The order of the levels of a potential that changes its power

In the continuum in three dimensions, H = −∇² + V(r) (ħ = 1, mass ½), with V(r) = 0.5(1 + r²)^(1/4). A level's label starts with its number of radial nodes plus one. In what order do the lowest levels come, and how short a proof does each step have?

Bounds are rounded outwards (lower ones down, upper ones up), and each staircase's heights away from the curve that it bounds, sometimes with an extra margin. Gaps between levels come from the printed numbers.

At a fixed energy ε, the reduced radial function obeys w″ = Qw, with Q = ℓ(ℓ + 1)/r² + (V − ε). By Sturm's theorem its zeros count the sector's levels below ε, and raising Q can only remove zeros. So a staircase above Q can prove that one level is below ε, and a staircase below Q that the next is above. The table lists consecutive levels from a validated integration, with the running number of states, not counting spin. It then gives the uncertified kinetic energy, the gap to the next level, between the middles of their intervals and relative to the lower one's kinetic energy, a separating ε, and the fewest steps found for the two staircases, with at most 60 each and round radii.

level | E between | states | ⟨T⟩ | gap | ε | steps
1s | 1.0863 and 1.0864 | 1 | 0.194 | 129% | 1.2 | 5 + 2
1p | 1.3371 and 1.3372 | 4 | 0.255 | 57% | 1.41 | 10 + 7
2s | 1.4834 and 1.4835 | 5 | 0.284 | 19% | 1.51 | 26 + 12
1d | 1.5361 and 1.5362 | 10 | 0.300 | 38% | 1.59 | 10 + 9
2p | 1.6503 and 1.6504 | 13 | 0.322 | 17% | 1.68 | 27 + 11
1f | 1.7038 and 1.7039 | 20 | 0.335 | 18% | 1.73 | 16 + 20
3s | 1.7656 and 1.7657 | 21 | 0.344 | 9.9% | – | none found
2d | 1.7997 and 1.7998 | 26 | 0.354 | 14% | 1.82 | 35 + 7
1g | 1.8502 and 1.8503 | 35 | 0.366 | – | – | –

Three of these pairs of staircases are written out below. On a step of height ±k², let a be k times its length. Then y = w′/w becomes k(y + k tanh a)/(k + y tanh a) for +k², and k(y − k tan a)/(k + y tan a) for −k². w starts at zero, and the last step adds a zero if it's entered with y < −k. A wall is an infinitely high step, which starts w at zero or ends the count. Each row gives the radius where a step ends, its height (proved in interval arithmetic), a, the new y and the zeros so far. The proof itself uses unrounded a and y.

For 1p < 1.41, Q = 2/r² − 1.41 + 0.5(1 + r²)^(1/4), and a staircase above Q must give at least one zero:
r | height | a | y | zeros
0.68 | wall | – | ∞ | 0
1.25 | 3.466 | 1.061 | 2.368 | 0
1.8 | 0.503 | 0.3901 | 1.175 | 0
2.4 | −0.075 | 0.1643 | 0.6599 | 0
4.2 | −0.256 | 0.9107 | 0.003017 | 0
5.1 | −0.193 | 0.3954 | −0.1798 | 0
6.1 | −0.113 | 0.3362 | −0.3656 | 0
7.6 | 0.009 | 0.1423 | −0.7737 | 0
12 | 0.339 | 2.562 | 0.6335 | 1
∞ | wall | – | – | 1

For 2s > 1.41, Q = 0.5(1 + r²)^(1/4) − 1.41, and a staircase below Q must give at most one zero:
r | height | a | y | zeros
1.55 | −0.911 | 1.479 | 0.08746 | 0
4.3 | −0.731 | 2.351 | 1.061 | 1
5.5 | −0.36 | 0.7200 | 0.2095 | 1
6.5 | −0.228 | 0.4775 | −0.03060 | 1
7.6 | −0.128 | 0.3935 | −0.1857 | 1
9.2 | −0.026 | 0.2580 | −0.3280 | 1
∞ | 0.111 | – | k ≈ 0.3332 | 1

For 1d < 1.59, Q = 6/r² − 1.59 + 0.5(1 + r²)^(1/4), and a staircase above Q must give at least one zero:
r | height | a | y | zeros
1.55 | wall | – | ∞ | 0
2.45 | 1.587 | 1.134 | 1.551 | 0
3.2 | 0.223 | 0.3542 | 0.8085 | 0
3.9 | −0.088 | 0.2077 | 0.4739 | 0
6 | −0.19 | 0.9154 | −0.03856 | 0
7.1 | −0.132 | 0.3996 | −0.2010 | 0
8.3 | −0.057 | 0.2865 | −0.3609 | 0
10 | 0.056 | 0.4023 | −0.6478 | 0
15 | 0.376 | 3.066 | 0.7185 | 1
∞ | wall | – | – | 1

For 2p > 1.59, Q = 2/r² − 1.59 + 0.5(1 + r²)^(1/4), and a staircase below Q must give at most one zero:
r | height | a | y | zeros
1.05 | 0.826 | 0.9543 | 1.225 | 0
1.7 | −0.196 | 0.2878 | 0.6015 | 0
5.9 | −0.48 | 2.910 | 0.9622 | 1
7 | −0.31 | 0.6125 | 0.2579 | 1
7.9 | −0.22 | 0.4221 | 0.03786 | 1
8.9 | −0.148 | 0.3847 | −0.1134 | 1
10 | −0.069 | 0.2889 | −0.2196 | 1
12 | 0.015 | 0.2449 | −0.3342 | 1
∞ | 0.158 | – | k ≈ 0.3975 | 1

For 1f < 1.73, Q = 12/r² − 1.73 + 0.5(1 + r²)^(1/4), and a staircase above Q must give at least one zero:
r | height | a | y | zeros
2.05 | wall | – | ∞ | 0
3 | 1.881 | 1.303 | 1.590 | 0
3.7 | 0.493 | 0.4915 | 0.9402 | 0
4.3 | 0.126 | 0.2130 | 0.6522 | 0
4.9 | −0.03 | 0.1039 | 0.4553 | 0
5.5 | −0.112 | 0.2008 | 0.3032 | 0
7.2 | −0.15 | 0.6584 | 0.002266 | 0
7.9 | −0.126 | 0.2485 | −0.08765 | 0
8.5 | −0.101 | 0.1907 | −0.1574 | 0
9.1 | −0.072 | 0.1610 | −0.2221 | 0
9.7 | −0.041 | 0.1215 | −0.2850 | 0
10.5 | 0.003 | 0.04382 | −0.3660 | 0
11.5 | 0.06 | 0.2449 | −0.4791 | 0
13 | 0.147 | 0.5751 | −0.7971 | 0
17.5 | 0.403 | 2.857 | 0.6729 | 1
∞ | wall | – | – | 1

For 3s > 1.73, Q = 0.5(1 + r²)^(1/4) − 1.73, and a staircase below Q must give at most two zeros:
r | height | a | y | zeros
0.84 | −1.24 | 0.9354 | 0.8212 | 0
1.3 | −1.16 | 0.4954 | 0.1694 | 0
1.9 | −1.09 | 0.6264 | −0.5246 | 0
3.4 | −1 | 1.500 | 2.286 | 1
4 | −0.79 | 0.5333 | 0.6995 | 1
4.6 | −0.72 | 0.5091 | 0.1547 | 1
5.2 | −0.65 | 0.4837 | −0.2443 | 1
7.2 | −0.58 | 1.523 | 2.831 | 2
7.8 | −0.39 | 0.3747 | 0.9291 | 2
8.4 | −0.33 | 0.3447 | 0.4573 | 2
9 | −0.28 | 0.3175 | 0.2208 | 2
9.5 | −0.23 | 0.2398 | 0.09303 | 2
10 | −0.19 | 0.2179 | −0.003346 | 2
10.5 | −0.15 | 0.1936 | −0.07943 | 2
11 | −0.11 | 0.1658 | −0.1406 | 2
11.5 | −0.07 | 0.1323 | −0.1892 | 2
12.5 | −0.04 | 0.2000 | −0.2842 | 2
14 | 0.04 | 0.3000 | −0.3855 | 2
16 | 0.14 | 0.7483 | −0.4275 | 2
∞ | 0.27 | – | k ≈ 0.5196 | 2